Raising a lower bound with batches of operators: 8 electrons in 6 orbitals of the molecule CC1ON1O

The molecule C₂H₅NO₂ (SMILES CC1ON1O, with its heavy atoms numbered from the left). Bond lengths in Å: C2–N 1.42; C2–H9 1.09. We keep 8 electrons in 6 localized RHF/6-31G orbitals, and freeze the other 32. Filled in the mean field: 1 = σ(C2–N), 2 = σ(C2–H9), 3 = sp(N), 4 = p(O3). Empty: 5 = σ*(C2–N), 6 = σ*(C2–H9).

Let a_p and b_p remove an up and a down electron from orbital p, and E_pq = a_p†a_q + b_p†b_q. Then H = Σ h_pq E_pq + ½ Σ (pq|rs) (E_pq E_rs − δ_qr E_ps) is defined by these rounded integrals, with h_pq = h_qp and (pq|rs) = (qp|rs) = (rs|pq). Any others are set to zero. That can drop small repulsion integrals, apart from their mean field, which we add to h. With that and the rounding, this H is only a model of the active space. Energies are in millihartree.
h11 = −4073, h22 = −3284, h33 = −3559, h44 = −3184, h55 = −3093, h66 = −2357, h12 = −124, h13 = −161, h15 = 164, h16 = 8, h23 = 62, h24 = −89, h25 = −110, h26 = −340, h34 = 55, h35 = 101, h36 = −12, h45 = −4, h46 = 11, h56 = −54
(11|11) = 739, (11|22) = 398, (11|33) = 522, (11|44) = 338, (11|55) = 652, (11|66) = 394, (22|22) = 706, (22|33) = 242, (22|44) = 285, (22|55) = 442, (22|66) = 646, (33|33) = 806, (33|44) = 306, (33|55) = 486, (33|66) = 245, (44|44) = 775, (44|55) = 336, (44|66) = 287, (55|55) = 638, (55|66) = 437, (66|66) = 643
(12|12) = 15, (13|13) = 33, (15|15) = 172, (16|16) = 14, (25|25) = 29, (26|26) = 160, (35|35) = 37, (46|46) = 8, (56|56) = 24
(11|12) = 21, (11|13) = 30, (11|15) = −63, (11|23) = −14, (11|24) = 7, (11|25) = 39, (11|26) = 90, (11|35) = −45, (11|46) = 4, (11|56) = 16, (22|12) = 12, (22|13) = −11, (22|15) = 100, (22|16) = 23, (22|23) = −4, (22|24) = −9, (22|26) = 13, (22|35) = −32, (22|36) = −16, (22|46) = 24, (22|56) = 6, (33|13) = 20, (33|15) = −154, (33|16) = −14, (33|24) = 6, (33|25) = 24, (33|26) = 37, (33|35) = 27, (33|36) = 33, (33|46) = −4, (33|56) = 12, (44|13) = −6, (44|16) = −7, (44|24) = 10, (44|26) = 42, (44|45) = 4, (44|46) = −49, (44|56) = −6, (55|12) = 14, (55|13) = 11, (55|15) = −9, (55|16) = −4, (55|23) = −11, (55|24) = 7, (55|25) = 24, (55|26) = 109, (55|35) = −34, (55|36) = 4, (55|46) = 6, (55|56) = 4, (66|12) = 6, (66|13) = −8, (66|15) = 97, (66|16) = 18, (66|24) = −9, (66|25) = −4, (66|26) = −9, (66|35) = −31, (66|36) = −15, (66|46) = 25
(12|13) = −4, (12|15) = 11, (12|16) = 12, (12|25) = 19, (12|26) = 10, (12|56) = 15, (13|15) = −22, (13|16) = −4, (13|35) = −27, (15|16) = 10, (15|25) = −5, (15|26) = 40, (15|35) = −13, (15|36) = −13, (15|46) = 6, (15|56) = −8, (16|25) = 14, (16|26) = −6, (16|56) = 16, (23|25) = −4, (23|26) = −7, (23|35) = 4, (24|26) = 11, (25|26) = 5, (25|56) = 22, (26|35) = −11, (26|46) = −8, (26|56) = −9, (35|36) = 5

E₀ is the lowest energy of this finite-basis H for 8 electrons with total spin 0. ⟨H⟩ is linear in the moments γ_pq = ⟨E_pq⟩ and Γ(pq|rs) = ⟨E_pq E_rs⟩ − δ_qr γ_ps, the spin-free one- and two-electron reduced density matrices (RDMs). As H is real, we can take the state to be real, with γ_pq = γ_qp and Γ(pq|rs) = Γ(rs|pq) = Γ(qp|sr). Minimizing ⟨H⟩ over all values of the moments that meet a chosen set of necessary conditions is a semidefinite program, and gives a lower bound (the variational 2-RDM method, or bootstrap).

Our operators are the excitations E_pq, the triplet excitations M_pq = √6 b_p†a_q, the singlet pairs S_pq = b_q a_p + b_p a_q, the triplet pairs T_pq = √6 a_q a_p, the hole pairs S† and T†, and c_p = √2 a_p and c†. The square roots only clear fractions. Averaging a state over all directions of its spin leaves γ and Γ unchanged, so we always do so, for trial states too. Then γ and Γ determine the averages of our operators' products, through ⟨a_p†a_q⟩ = γ_pq/2, ⟨a_p†b_r†b_s a_q⟩ = [2Γ(pq|rs) + Γ(ps|rq)]/6 and ⟨a_p†a_r†a_s a_q⟩ = [Γ(pq|rs) − Γ(ps|rq)]/6, and the same with a and b exchanged.

The N-representability conditions that we impose are:
- Sum rules, two for the number of electrons and one for the total spin: Σ γ_pp = 8, Σ_r Γ(pq|rr) = 7γ_pq and Σ_r Γ(pr|rq) = −2γ_pq.
- The square O†O has ⟨O†O⟩ ≥ 0 for every real combination O of the operators in a chosen basis, so that their moment matrix ⟨A†B⟩ is positive semidefinite. It has a block for each type of operator, and the constant 1 counts as type E. Complete blocks give the P (S, T), Q (S†, T†) and G (E, M) conditions.

For a cubic operator O, the three-body terms cancel in the anticommutator {O†, O} = O†O + OO†, which we take as its square. So ⟨{O†, O}⟩ ≥ 0 is one more condition on the same moments (Erdahl). Cubic operators in the basis get blocks of their own, with entries ⟨{A†, B}⟩. The blocks Ec and Ma hold the products E_pq c_r (spin 1/2) and M_pq a_r (spin 3/2), and if complete they give the T2 condition. Sc and Ta hold S_pq c_r (spin 1/2) and T_pq a_r (spin 3/2), and give T1. Not all are independent, as S_pq c_r + S_qr c_p + S_rp c_q = 0.

This H is small enough to diagonalize, so we do that first. To make a trial state, we take the main kets of the exact lowest state, and optimize and round their amplitudes. This trial state, which we don't normalize, gives an upper bound. In its kets, pq creates the singlet pair a_p†b_q† + a_q†b_p†, and pp creates a_p†b_p†.
ψ = 1000|11 22 33 44⟩ − 95|22 33 44 55⟩ − 89|11 33 44 66⟩ − 21|11 22 44 55⟩ − 18|13 22 44 55⟩ − 18|15 26 33 44⟩ − 13|11 33 44 55⟩ − 11|16 25 33 44⟩ + 9|33 44 55 66⟩ − 8|11 24 33 66⟩ + 7|11 26 35 44⟩ − 7|12 33 44 55⟩ − 7|12 33 44 66⟩ + 6|15 22 36 44⟩ + 5|15 22 33 44⟩ − 5|22 33 44 56⟩ − 5|22 33 44 66⟩ − 4|11 22 33 66⟩ − 4|11 22 35 44⟩ − 3|11 22 44 56⟩ − 3|11 25 33 44⟩ − 3|11 33 44 56⟩ − 2|11 22 36 44⟩ + 2|11 23 44 66⟩ + 2|11 44 55 66⟩ + 2|13 44 55 66⟩ − 2|15 22 33 46⟩ − 2|16 22 33 44⟩ + |11 23 44 55⟩ + |11 25 36 44⟩ − |11 26 33 44⟩ + |11 26 44 55⟩ + |13 26 44 55⟩ + |16 33 44 55⟩ − |22 36 44 55⟩ + |24 33 55 66⟩ + |25 33 44 66⟩ + |26 33 44 55⟩
Its energy is U ≈ −16941.485, and its correlation energy, counted from its first ket, is 35. The orbitals hold 1.98, 1.98, 2.00, 2.00, 0.02 and 0.02 electrons. By the gap we mean U minus the lower bound, and by a gain or loss a rise or fall of the lower bound. We also use E₀ to judge our progress and decide when to stop.

We start with every linear and quadratic operator in the basis. The bound is then −16942.637.

For a large molecule, one solve for each operator is too slow, so here we add batches of up to 5. A candidate is an operator or small group that would give its block a negative eigenvalue at the minimizer, and its square is that of the lowest eigenvector. In each round we shortlist up to 80 candidates, by cheap estimates that use ψ. Choices are made before rounding, and ties or very near ties are broken arbitrarily. Gains, losses and computed bounds follow from the rounded gaps, so a very small gain or loss shows as zero. Moments, matrix entries, weights and other diagnostics are each rounded from unrounded values, so they can disagree in the last digits, or show as zero when small. Numbers are computed in floating point unless they are called proved. Proved bounds are rounded outwards, and the windows between them come from the printed numbers, as do percentages. By the minimizer we mean the optimal moments, taken near their analytic centre if they aren't unique.

If a square averages to −v at the minimizer, forcing it up to zero should raise the bound by about kv²/2, where k is its stiffness. A new operator often gains more than that, since it allows other squares too. One extra solve gives the stiffness of every square: 1/k = gᵀ(∇²Φ)⁻¹g, where g is the gradient of that average with respect to the independent moments, and Φ = −μ Σ log det is the interior-point solver's barrier, summed over the blocks and scalar inequalities, at the central path's point with μ = gap/200.

Candidates can overlap, if they push the minimizer the same way. With C_ij = g_iᵀ(∇²Φ)⁻¹g_j, the overlap of two is C_ij/√(C_ii C_jj), and a batch's joint estimate is the maximum of w·v − wᵀCw/2 over weights w ≥ 0. We fill batches in several ways: by violation per operator, by estimate per operator, by whatever adds most to the joint estimate per operator, and by estimate within each of the two most promising blocks, if that gives a full batch that is new. To offset the factors √6, we divide the violations in blocks Ma and Ta by 1.5 before comparing them. We then solve again for each batch and keep the best. The gains of single candidates and pairs are shown only for comparison, and the pairs are mostly those with the lowest and highest overlaps.

The dual solution is a certificate: it writes ⟨H⟩ as the bound plus nonnegative terms, such as weighted squares. A term's slack is its value in ψ, so the slacks add up to the gap and show where the bound, or ψ, falls short. In a tight certificate, an operator's square can therefore have a large weight only if the operator nearly annihilates ψ. A certificate's split into squares isn't unique, so squares that we quote in different places can come from different splits.

Round 1. The gap is 1.152.
Terms with most slack, taking at most one from each block: the square of E55 + 0.99 E11 − 0.87 E22 − 1.89 + … with weight 74 has 0.38; the square of M22 − 0.63 M55 − 0.45 M43 − 0.43 M33 + … with weight 47 has 0.19; the square of T15† + 0.21 T35† + 0.16 T26† − 0.16 T45† + … with weight 204 has 0.13.
The off-diagonal moments that lower the minimizer's energy most, relative to ψ, are Γ(26|26) = −0.181 (−0.176 in ψ; coefficient 160 in ⟨H⟩, counting every term with this moment), Γ(15|15) = −0.1907 (−0.1878 in ψ; coefficient 172 in ⟨H⟩), Γ(25|25) = −0.040 (−0.026 in ψ; coefficient 29 in ⟨H⟩) and Γ(16|25) = −0.022 (−0.008 in ψ; coefficient 28 in ⟨H⟩).
The candidates in any of the batches:
add | lowest eigenvector of the enlarged matrix | eigenvalue −v | eigenvector's square in ψ | k | kv²/2 | gain
M12a5, M22a6 | M22a6 − 0.2 M12a5 | −0.0026 | 0.0016 | 54000 | 0.18 | 0.165
M51a5, M52a6, M62a5 | 0.9 M51a5 − 0.3 M52a6 − 0.2 M62a5 | −0.0030 | 0.0013 | 60000 | 0.27 | 0.305
S12c6, S22c5 | S12c6 + 0.2 S22c5 | −0.0024 | 0.0021 | 31000 | 0.089 | 0.096
S25c6 | S25c6 | −0.00076 | 0.00050 | 82000 | 0.024 | 0.024
S56c2, S66c1 | S56c2 + 0.2 S66c1 | −0.0032 | 0.0013 | 21000 | 0.11 | 0.140
Some pairs of them:
one | other | overlap | gain from both
M12a5, M22a6 | S12c6, S22c5 | 0.80 | 0.165
M51a5, M52a6, M62a5 | S12c6, S22c5 | 0.23 | 0.323
M51a5, M52a6, M62a5 | S56c2, S66c1 | 0.68 | 0.335
S12c6, S22c5 | S25c6 | −0.10 | 0.130
The batches:
filled by | candidates | sum of estimates | joint estimate | gain
most violated | S56c2, S66c1; S12c6, S22c5; S25c6 | 0.223 | 0.18 | 0.258
highest estimates | M12a5, M22a6; M51a5, M52a6, M62a5 | 0.45 | 0.36 | 0.399
best joint estimate | M12a5, M22a6; M51a5, M52a6, M62a5 | 0.45 | 0.36 | 0.399
We keep M12a5, M22a6, M51a5, M52a6 and M62a5. Since M62a5 takes an electron from the nearly empty σ*(C2–N), and its adjoint puts an electron into the nearly full σ(C2–H9), both nearly annihilate ψ, and its square averages to only 0.11 there. The new certificate has M62a5 in the square of M51a5 − 0.66 M52a6 − 0.2 M62a5 − 0.06 M22a6 + …, with weight 105, and its cross terms with M62a5 supply 42 of the coefficient 80 of Γ(15|62) in ⟨H⟩.

Round 2. The gap is 0.753.
Terms with most slack: the square of M51a5 − 0.66 M52a6 − 0.2 M62a5 + 0.05 M22a6 + … with weight 107 has 0.15; the square of E15 − 0.77 E26 − 0.69 E11 + 1.34 + … with weight 138 has 0.15; the square of T15† + 0.4 T26† + 0.1 T16† + 0.1 T25† + … with weight 217 has 0.07.
The candidates in any of the batches:
add | eigenvector | −v | in ψ | k | kv²/2 | gain
M12a6 | 0.7 M22a6 − 0.6 M12a6 − 0.2 M51a5 + 0.2 M52a6 + … | −0.00073 | 0.0010 | 39000 | 0.010 | 0.024
M21a5 | 0.8 M22a6 − 0.5 M21a5 − 0.2 M12a5 + 0.04 M62a5 + … | −0.00069 | 0.00082 | 150000 | 0.036 | 0.046
M24a6 | M22a6 − 0.1 M12a5 − 0.1 M24a6 + 0.03 M62a5 + … | −0.00051 | 0.00086 | 310000 | 0.040 | 0.031
M25a6 | 0.8 M52a6 − 0.6 M51a5 + 0.2 M22a6 − 0.018 M25a6 + … | −0.00079 | 0.0012 | 96000 | 0.030 | 0.088
M31a3 | 0.8 M51a5 + 0.5 M31a3 − 0.4 M52a6 − 0.1 M62a5 + … | −0.00053 | 0.00056 | 260000 | 0.037 | 0.066
M51a6, M52a5, M62a6 | 0.7 M62a6 − 0.5 M52a5 − 0.4 M52a6 + 0.2 M22a6 + … | −0.0023 | 0.0011 | 9500 | 0.025 | 0.066
M53a5 | 0.8 M51a5 − 0.4 M52a6 − 0.4 M53a5 − 0.2 M62a5 + … | −0.00063 | 0.00055 | 240000 | 0.048 | 0.072
M54a6 | 0.7 M51a5 − 0.7 M52a6 − 0.2 M62a5 + 0.07 M54a6 + … | −0.00019 | 0.00082 | 1000000 | 0.018 | 0.025
M61a2 | M22a6 − 0.2 M12a5 + 0.1 M51a5 − 0.009 M61a2 + … | −0.00052 | 0.00094 | 290000 | 0.039 | 0.031
M62a4 | M22a6 − 0.1 M12a5 + 0.03 M62a5 + 0.009 M62a4 + … | −0.00052 | 0.00086 | 330000 | 0.045 | 0.032
Some pairs of them:
one | other | overlap | gain from both
M24a6 | M62a4 | 0.95 | 0.032
M25a6 | M53a5 | −0.16 | 0.170
M25a6 | M54a6 | 0.03 | 0.131
M31a3 | M53a5 | 0.65 | 0.098
The batches:
filled by | candidates | sum of estimates | joint estimate | gain
most violated | M25a6; M51a6, M52a5, M62a6; M12a6 | 0.065 | 0.052 | 0.151
highest estimates | M53a5; M62a4; M24a6; M61a2; M31a3 | 0.209 | 0.12 | 0.141
best joint estimate | M53a5; M61a2; M25a6; M54a6; M21a5 | 0.171 | 0.18 | 0.237
We keep M21a5, M25a6, M53a5, M54a6 and M61a2.

Round 3. The gap is 0.516.
Slack in each block or other part of the certificate, leaving out any that rounds to zero: E 0.22, M 0.04, S 0.02, S† 0.06, T† 0.07, Ma 0.11.
Terms with most slack: the square of E15 − 0.76 E26 − 0.43 E11 + 0.73 + … with weight 224 has 0.11; the square of M51a5 − 0.94 M52a6 − 0.29 M53a5 − 0.15 M22a6 + … with weight 97 has 0.07; the square of T15† + 0.65 T26† − 0.14 T35† + 0.12 T16† + … with weight 186 has 0.041.
The candidates in any of the batches:
add | eigenvector | −v | in ψ | k | kv²/2 | gain
M11a2 | 0.7 M52a6 − 0.6 M51a5 + 0.3 M11a2 + 0.2 M53a5 + … | −0.00028 | 0.00021 | 310000 | 0.012 | 0.031
M12a3 | 0.7 M52a6 + 0.6 M22a6 − 0.3 M51a5 − 0.07 M12a3 + … | −0.00021 | 0.00055 | 390000 | 0.009 | 0.023
M12a4 | 0.7 M52a6 − 0.6 M51a5 + 0.2 M22a6 + 0.03 M12a4 + … | −0.000050 | 0.00038 | 3700000 | 0.005 | 0.008
M21a6 | M22a6 − 0.2 M12a5 − 0.1 M21a5 + 0.08 M21a6 + … | −0.00024 | 0.00062 | 350000 | 0.010 | 0.013
M24a6 | 0.9 M22a6 − 0.3 M21a5 − 0.2 M12a5 − 0.08 M24a6 + … | −0.00033 | 0.00045 | 530000 | 0.029 | 0.021
M31a3 | 0.8 M51a5 − 0.5 M52a6 + 0.3 M31a3 − 0.1 M53a5 + … | −0.00015 | 0.00029 | 870000 | 0.010 | 0.021
M51a6, M52a5, M62a6 | 0.7 M62a6 − 0.5 M52a5 + 0.4 M22a6 − 0.2 M51a6 + … | −0.0018 | 0.00090 | 9800 | 0.016 | 0.051
M51a6, M62a6 | 0.9 M62a6 + 0.4 M22a6 − 0.1 M51a6 + 0.1 M52a6 + … | −0.0011 | 0.00067 | 27000 | 0.016 | 0.043
M62a4 | 0.9 M22a6 − 0.3 M21a5 − 0.2 M12a5 + 0.008 M62a4 + … | −0.00036 | 0.00044 | 530000 | 0.034 | 0.024
Some pairs of them:
one | other | overlap | gain from both
M12a4 | M51a6, M52a5, M62a6 | −0.04 | 0.059
M21a6 | M24a6 | 0.26 | 0.041
M21a6 | M51a6, M52a5, M62a6 | −0.15 | 0.063
M24a6 | M62a4 | 0.94 | 0.024
The batches:
filled by | candidates | sum of estimates | joint estimate | gain
most violated | M51a6, M52a5, M62a6; M62a4; M24a6 | 0.079 | 0.056 | 0.067
highest estimates | M62a4; M24a6; M11a2; M21a6; M31a3 | 0.095 | 0.055 | 0.079
best joint estimate | M62a4; M51a6, M62a6; M12a3; M12a4 | 0.064 | 0.070 | 0.097
We keep M12a3, M12a4, M51a6, M62a4 and M62a6.

Round 4. The gap is 0.419.
The candidates in any of the batches:
add | eigenvector | −v | in ψ | k | kv²/2 | gain
M11a2 | 0.7 M22a6 − 0.6 M11a2 + 0.3 M51a5 − 0.2 M21a5 + … | −0.00047 | 0.00043 | 32000 | 0.004 | 0.006
M11a3 | 0.6 M51a5 − 0.5 M62a6 − 0.5 M52a6 − 0.2 M11a3 + … | −0.00012 | 0.00026 | 890000 | 0.006 | 0.016
M11a5 | 0.7 M22a6 − 0.5 M51a5 + 0.4 M52a6 + 0.3 M11a5 + … | −0.00015 | 0.00027 | 590000 | 0.007 | 0.014
M15a6 | 0.9 M52a6 + 0.4 M51a5 − 0.2 M53a5 + 0.019 M15a6 + … | −0.00049 | 0.00041 | 130000 | 0.016 | 0.020
M21a2 | 0.6 M52a6 + 0.5 M21a2 − 0.5 M51a5 + 0.3 M62a6 + … | −0.00045 | 0.00039 | 31000 | 0.003 | 0.007
M21a6 | M22a6 − 0.1 M12a5 + 0.09 M21a6 + 0.08 M52a6 + … | −0.00040 | 0.00022 | 300000 | 0.024 | 0.028
M31a3 | 0.7 M51a5 − 0.6 M52a6 + 0.3 M31a3 − 0.1 M53a5 + … | −0.00012 | 0.00018 | 1500000 | 0.011 | 0.018
M52a5 | 0.7 M22a6 − 0.5 M52a5 + 0.4 M62a6 + 0.3 M51a5 + … | −0.00042 | 0.00059 | 22000 | 0.002 | 0.007
M52a5, M55a6 | 0.5 M55a6 − 0.5 M22a6 − 0.5 M62a6 + 0.4 M52a5 + … | −0.00090 | 0.00073 | 11000 | 0.004 | 0.016
M55a6 | 0.7 M62a6 − 0.6 M55a6 + 0.4 M22a6 − 0.2 M52a6 + … | −0.00051 | 0.00061 | 19000 | 0.002 | 0.005
Some pairs of them:
one | other | overlap | gain from both
M11a2 | M52a5, M55a6 | 0.74 | 0.016
M11a2 | M55a6 | 0.60 | 0.010
M21a2 | M52a5 | −0.46 | 0.027
The batches:
filled by | candidates | sum of estimates | joint estimate | gain
most violated | M55a6; M15a6; M11a2; M21a2; M52a5 | 0.027 | 0.022 | 0.048
highest estimates | M21a6; M15a6; M31a3; M11a5; M11a3 | 0.064 | 0.043 | 0.072
best joint estimate | M21a6; M31a3; M15a6; M52a5, M55a6 | 0.055 | 0.048 | 0.073
We keep M15a6, M21a6, M31a3, M52a5 and M55a6.

Round 5. The gap is 0.346.
Slack by part: E 0.152, M 0.019, S 0.015, S† 0.044, T† 0.040, Ma 0.076.
The candidates in any of the batches:
add | eigenvector | −v | in ψ | k | kv²/2 | gain
M12a6 | 0.8 M12a6 − 0.4 M22a6 − 0.3 M52a6 + 0.1 M21a5 + … | −0.00062 | 0.00030 | 60000 | 0.012 | 0.017
M21a2 | 0.7 M52a6 + 0.5 M21a2 + 0.3 M62a6 − 0.1 M52a5 + … | −0.00042 | 0.00045 | 51000 | 0.004 | 0.006
M22a5 | 0.8 M52a6 − 0.5 M22a5 + 0.3 M21a5 + 0.2 M55a6 + … | −0.00054 | 0.00046 | 37000 | 0.005 | 0.007
M35a6 | 0.7 M51a5 + 0.4 M52a6 − 0.3 M55a6 − 0.008 M35a6 + … | −0.00021 | 0.00026 | 260000 | 0.006 | 0.015
M52a3 | 0.6 M22a6 − 0.5 M52a6 − 0.4 M55a6 − 0.007 M52a3 + … | −0.00019 | 0.00027 | 220000 | 0.004 | 0.008
M53a6 | 0.8 M52a6 − 0.5 M52a5 + 0.2 M51a5 + 0.07 M53a6 + … | −0.00018 | 0.00028 | 450000 | 0.007 | 0.012
M61a6 | 0.7 M52a6 − 0.6 M61a6 + 0.3 M62a6 − 0.2 M31a3 + … | −0.00047 | 0.00051 | 40000 | 0.004 | 0.006
M65a6 | 0.8 M52a6 − 0.6 M65a6 − 0.2 M21a5 − 0.08 M31a3 + … | −0.00059 | 0.00037 | 26000 | 0.005 | 0.006
Some pairs of them:
one | other | overlap | gain from both
M21a2 | M61a6 | 0.93 | 0.008
M22a5 | M65a6 | 0.84 | 0.008
M35a6 | M52a3 | −0.03 | 0.023
M61a6 | M65a6 | −0.34 | 0.015
The batches:
filled by | candidates | sum of estimates | joint estimate | gain
most violated | M12a6; M65a6; M22a5; M61a6; M21a2 | 0.030 | 0.022 | 0.043
highest estimates | M12a6; M53a6; M35a6; M22a5; M65a6 | 0.035 | 0.028 | 0.062
best joint estimate | M12a6; M53a6; M35a6; M52a3; M65a6 | 0.034 | 0.034 | 0.075
We keep M12a6, M35a6, M52a3, M53a6 and M65a6.

Round 6. The gap is 0.271.
The candidates in any of the batches:
add | eigenvector | −v | in ψ | k | kv²/2 | gain
M11a2 | 0.7 M11a2 − 0.5 M52a5 + 0.5 M62a6 + 0.2 M22a6 + … | −0.00034 | 0.00022 | 66000 | 0.004 | 0.009
M11a5 | 0.5 M12a6 − 0.4 M65a6 − 0.4 M11a5 + 0.4 M51a5 + … | −0.00028 | 0.00044 | 200000 | 0.008 | 0.013
M11a6 | 0.6 M12a6 − 0.4 M22a6 − 0.4 M62a6 + 0.3 M11a6 + … | −0.00017 | 0.00037 | 200000 | 0.003 | 0.005
M22a3 | 0.8 M62a6 − 0.3 M52a5 − 0.3 M22a3 − 0.2 M51a6 + … | −0.00021 | 0.00028 | 210000 | 0.005 | 0.007
M23a6 | 0.6 M65a6 − 0.5 M22a6 − 0.5 M12a6 − 0.07 M23a6 + … | −0.00021 | 0.00034 | 250000 | 0.006 | 0.007
M23a6, M62a3 | 0.6 M23a6 − 0.6 M65a6 + 0.4 M12a6 + 0.2 M55a6 + … | −0.00062 | 0.00065 | 53000 | 0.010 | 0.022
M31a2 | 0.8 M31a2 + 0.4 M12a6 − 0.2 M52a6 − 0.2 M65a6 + … | −0.00036 | 0.00037 | 29000 | 0.002 | 0.005
M32a3 | 0.7 M62a6 + 0.6 M32a3 − 0.3 M52a5 − 0.2 M12a6 + … | −0.00022 | 0.00024 | 220000 | 0.005 | 0.009
M32a6 | 0.6 M62a6 + 0.4 M32a6 + 0.4 M65a6 − 0.4 M12a6 + … | −0.00035 | 0.00053 | 43000 | 0.003 | 0.006
M51a2 | 0.9 M12a6 − 0.3 M52a6 − 0.3 M65a6 + 0.009 M51a2 + … | −0.00018 | 0.00024 | 640000 | 0.010 | 0.010
M61a6 | 0.6 M52a6 − 0.5 M61a6 + 0.5 M62a6 + 0.2 M51a5 + … | −0.00026 | 0.00028 | 190000 | 0.006 | 0.010
Some pairs of them:
one | other | overlap | gain from both
M11a2 | M11a6 | −0.42 | 0.025
M11a2 | M32a3 | 0.78 | 0.011
M11a5 | M23a6 | 0.58 | 0.021
M22a3 | M32a3 | 0.01 | 0.014
The batches:
filled by | candidates | sum of estimates | joint estimate | gain
most violated | M31a2; M32a6; M11a2; M23a6, M62a3 | 0.019 | 0.013 | 0.036
highest estimates | M51a2; M11a5; M61a6; M32a3; M23a6 | 0.035 | 0.018 | 0.039
best joint estimate | M51a2; M11a2; M22a3; M11a6; M32a6 | 0.025 | 0.027 | 0.054
We keep M11a2, M11a6, M22a3, M32a6 and M51a2.

Round 7. The gap is 0.217.
Terms with most slack: the square of E15 + 0.65 E26 − 0.13 E35 − 0.29 + … with weight 354 has 0.05; the square of M52a6 − 0.32 M12a6 + 0.29 M22a6 + 0.18 M11a2 + … with weight 142 has 0.025; the square of T15† + 0.5 T26† + 0.36 T35† + 0.17 T46† + … with weight 66 has 0.013.
The candidates in any of the batches:
add | eigenvector | −v | in ψ | k | kv²/2 | gain
M11a5 | 0.6 M51a5 − 0.4 M55a6 + 0.4 M12a6 − 0.3 M11a5 + … | −0.00013 | 0.00017 | 420000 | 0.004 | 0.007
M13a6 | 0.5 M65a6 + 0.4 M13a6 + 0.4 M55a6 − 0.4 M22a6 + … | −0.00034 | 0.00022 | 86000 | 0.005 | 0.009
M21a3 | 0.6 M62a6 − 0.5 M52a5 + 0.5 M11a2 + 0.03 M21a3 + … | −0.000027 | 0.00011 | 3400000 | 0.001 | 0.003
M31a2 | 0.9 M31a2 − 0.2 M12a3 − 0.2 M65a6 + 0.2 M62a6 + … | −0.00059 | 0.00044 | 22000 | 0.004 | 0.007
M31a6 | 0.6 M11a6 + 0.5 M55a6 − 0.5 M22a6 − 0.1 M31a6 + … | −0.00023 | 0.000075 | 310000 | 0.008 | 0.012
M52a4 | 0.8 M12a6 + 0.5 M52a6 − 0.1 M32a6 − 0.003 M52a4 + … | −0.000049 | 0.000089 | 2000000 | 0.002 | 0.004
M62a3 | 0.6 M22a6 − 0.5 M65a6 − 0.3 M62a6 − 0.006 M62a3 + … | −0.00013 | 0.00015 | 360000 | 0.003 | 0.005
Some pairs of them:
one | other | overlap | gain from both
M11a5 | M62a3 | 0.36 | 0.012
M13a6 | M31a2 | 0.50 | 0.018
M21a3 | M62a3 | 0.17 | 0.008
M31a6 | M52a4 | −0.06 | 0.016
The batches:
filled by | candidates | sum of estimates | joint estimate | gain
most violated | M31a2; M13a6; M31a6; M11a5; M62a3 | 0.024 | 0.014 | 0.032
highest estimates | M31a6; M13a6; M31a2; M11a5; M62a3 | 0.024 | 0.014 | 0.032
best joint estimate | M31a6; M31a2; M52a4; M21a3; M11a5 | 0.019 | 0.017 | 0.031
We keep M11a5, M13a6, M31a2, M31a6 and M62a3.

Round 8. The gap is 0.185.
Slack by part: E 0.097, M 0.009, S 0.003, S† 0.016, T† 0.010, Ma 0.050.
The candidates in any of the batches:
add | eigenvector | −v | in ψ | k | kv²/2 | gain
M13a5 | 0.9 M11a5 − 0.2 M12a6 − 0.2 M13a5 + 0.1 M31a2 + … | −0.00010 | 0.000060 | 540000 | 0.003 | 0.005
M23a6 | 0.6 M65a6 − 0.5 M23a6 + 0.3 M11a5 − 0.3 M32a6 + … | −0.00028 | 0.00030 | 78000 | 0.003 | 0.005
M23a6, M31a5 | 0.5 M11a5 − 0.5 M23a6 + 0.3 M31a5 + 0.3 M65a6 + … | −0.00044 | 0.00021 | 76000 | 0.007 | 0.015
M31a5 | 0.5 M31a2 + 0.4 M11a5 + 0.4 M31a5 − 0.4 M65a6 + … | −0.00014 | 0.00028 | 100000 | 0.001 | 0.003
M32a5 | 0.5 M55a6 + 0.4 M65a6 − 0.3 M31a2 + 0.09 M32a5 + … | −0.00017 | 0.00020 | 210000 | 0.003 | 0.003
M51a3 | 0.9 M11a5 − 0.3 M12a6 + 0.2 M65a6 + 0.016 M51a3 + … | −0.00017 | 0.000055 | 510000 | 0.007 | 0.011
M52a4 | 0.8 M12a6 + 0.5 M52a6 + 0.1 M21a6 − 0.003 M52a4 + … | −0.000053 | 0.000094 | 1800000 | 0.003 | 0.004
M61a3 | 0.8 M65a6 + 0.3 M22a6 + 0.3 M51a5 − 0.007 M61a3 + … | −0.00013 | 0.00016 | 300000 | 0.003 | 0.004
Some pairs of them:
one | other | overlap | gain from both
M13a5 | M31a5 | 0.40 | 0.007
M13a5 | M32a5 | −0.02 | 0.009
M13a5 | M51a3 | 0.82 | 0.014
M13a5 | M61a3 | 0.02 | 0.009
The batches:
filled by | candidates | sum of estimates | joint estimate | gain
most violated | M23a6; M32a5; M51a3; M31a5; M61a3 | 0.017 | 0.012 | 0.031
highest estimates | M51a3; M23a6, M31a5; M32a5; M13a5 | 0.020 | 0.013 | 0.031
best joint estimate | M51a3; M32a5; M52a4; M23a6, M31a5 | 0.020 | 0.015 | 0.033
We keep M23a6, M31a5, M32a5, M51a3 and M52a4. To see why M11a5 and M51a3 go together, note that M11a5|13 22 44 55⟩ = M51a3|11 22 33 44⟩. These kets have amplitudes −18 and 1000 in ψ, so they cancel in M11a5 + 0.018 M51a3. Its square averages to 0.0020 in ψ, against 0.0040 for M11a5 alone.

With 40 operators added, the bound is −16941.637 and the gap is 0.152. We stop here to keep the program small.

To judge what completing one block would gain, we can add up kv²/2 over the negative eigenvectors that it would have at the last minimizer:
block | lowest eigenvalue | Σ kv²/2 | gain
Ec | −0.00068 | 0.15 | 0.113
Ma | −0.00047 | 0.028 | 0.058
Sc | −0.00042 | 0.014 | 0.034
Ta | 0 | 0 | 0.000
Completing every cubic block would leave a gap of 0.039.

The sum-of-squares certificate for the conditions that we chose, rounded to rational numbers and verified in exact arithmetic, proves E₀ ≥ −16941.637. These are some of its main squares:
weight | operator | slack
489 | E26 + 0.11 E42 + 0.09 E62 + 0.08 E15 + … | 0.038
432 | E15 + 0.14 E31 + 0.11 E11 − 0.47 + … | 0.035
132 | M12a6 + 0.37 M31a5 − 0.36 M11a5 − 0.31 M52a6 + … | 0.007
107 | M52a6 + 0.35 M51a5 − 0.28 M11a5 − 0.23 M31a5 + … | 0.016
97 | M11a5 + 0.4 M31a5 + 0.39 M22a6 + 0.24 M32a6 + … | 0.005
14 | M11a6 + 0.88 M51a5 − 0.74 M32a6 − 0.6 M52a5 + … | 0.006
Note that E26|11 33 44 66⟩ = E62|11 22 33 44⟩. These kets have amplitudes −89 and 1000 in ψ, so they cancel in E26 + 0.089 E62. Its square averages to 0.0018 in ψ, against 0.018 for E26 alone.
Since M32a6 puts an electron into the nearly full sp(N), and its adjoint puts an electron into the nearly full σ(C2–H9), both nearly annihilate ψ, and its square averages to only 0.0022 there.

With the trial state, we have proved −16941.637 ≤ E₀ ≤ −16941.484, a window of 0.153, or 0.44% of ψ's correlation energy. Our earlier diagonalization gave E₀ ≈ −16941.522, so the lower bound is off by 0.115 and the upper by 0.038.